Building the Kantorovich potential of three electrons on 6 sites of a square lattice

A finite lattice model has three electrons, at most one per site. The sites are A (0,0), B (1,0), C (0,1), D (1,1), E (0,2), F (1,2):

  A B
  C D
  E F

The gate-screened pair energy 100(1/r − 1/√(r² + 4)) is rounded to w = 55, 30, 15, 11 at squared distances r² = 1, 2, 4, 5. The mean occupations are ρ = A 0.9, B 0.6, C 0.6, D 0.4, E 0.3, F 0.2. A plan is a mixture of configurations (lists of occupied sites) with these means, and V is the least mean repulsion of any plan. No quantum state with these occupations has less.

The pair energies are
   B  C  D  E  F
A 55 55 30 15 11
B    30 55 11 15
C       55 55 30
D          30 55
E             55

Given any potential u on the sites, call a configuration's repulsion minus its sum of u its net energy. If c is the lowest of the 20 net energies, averaging gives V ≥ c + Σ u_i ρ_i. Start from the Hartree potential Σ_{j≠i} w_ij ρ_j, rounded: u = A 85, B 96, C 112, D 113, E 76, F 75. The lowest is BCF, with c = 75 − 96 − 112 − 75 = −208, so V ≥ −208 + 284.3 = 76.3.

If every lowest configuration has at most k electrons in a set S, but ρ(S) > k, raising u on S by δ gains δ(ρ(S) − k), until a fuller configuration ties. Each step scans many sets for an S with a large gain. It lists the configurations that are lowest, then one that ties with them soonest and its present net energy.
1. S = AB has ρ = 1.5 but gets 1 from BCF. ABE has 2 there, at 81 − 85 − 96 − 76 = −176, so δ = 32. Now u = (117, 128, 112, 113, 76, 75), c = −240, V ≥ 92.3.
2. S = AC has ρ = 1.5 but gets 1 from ABE, BCF. ABC has 2 there, at 140 − 117 − 128 − 112 = −217, so δ = 23. Now u = (140, 128, 135, 113, 76, 75), c = −263, V ≥ 103.8.
3. S = D has ρ = 0.4 but gets none from ABC, ABE, BCF. ADE has 1 there, at 75 − 140 − 113 − 76 = −254, so δ = 9. Now u = (140, 128, 135, 122, 76, 75), c = −263, V ≥ 107.4.
4. S = ACDF has ρ = 2.1 but gets at most 2 from ABC, ABE, ADE, BCF. ACD has 3 there, at 140 − 140 − 135 − 122 = −257, so δ = 6. Now u = (146, 128, 141, 128, 76, 81), c = −275, V ≥ 108.
5. S = AF has ρ = 1.1 but gets 1 from ABC, ACD, ADE, BCF. ABF has 2 there, at 81 − 146 − 128 − 81 = −274, so δ = 1. Now u = (147, 128, 141, 128, 76, 82), c = −276, V ≥ 108.1.

The lowest configurations can now be mixed into ρ, and such a plan attains the bound:
probability | configuration | repulsion | sum of u
0.4 | ABC | 55 + 55 + 30 = 140 | 416
0.3 | ADE | 30 + 15 + 30 = 75 | 351
0.1 | ABF | 55 + 11 + 15 = 81 | 357
0.1 | ACD | 55 + 30 + 55 = 140 | 416
0.1 | BCF | 30 + 15 + 30 = 75 | 351
Hence V = 0.4·140 + 0.3·75 + 0.1·81 + 0.1·140 + 0.1·75 = 108.1, which is 33.91 below the mean field, Σ_{i<j} w_ij ρ_i ρ_j = 142.01. Relative to that 33.91, the gap was 94% initially, 47% after step 1, 2.1% after step 3 and 0.29% after step 4.

A state with this density exceeds V by its mean net energy above c. The next configurations are ACF (2 above), ABE (6 above), ABD (13 above), ADF (15 above), BCD (19 above) and BCE (27 above). So any state with this density, quantum or classical, whose repulsion is at most 108.3 has at least 90% of its probability on the five lowest ones.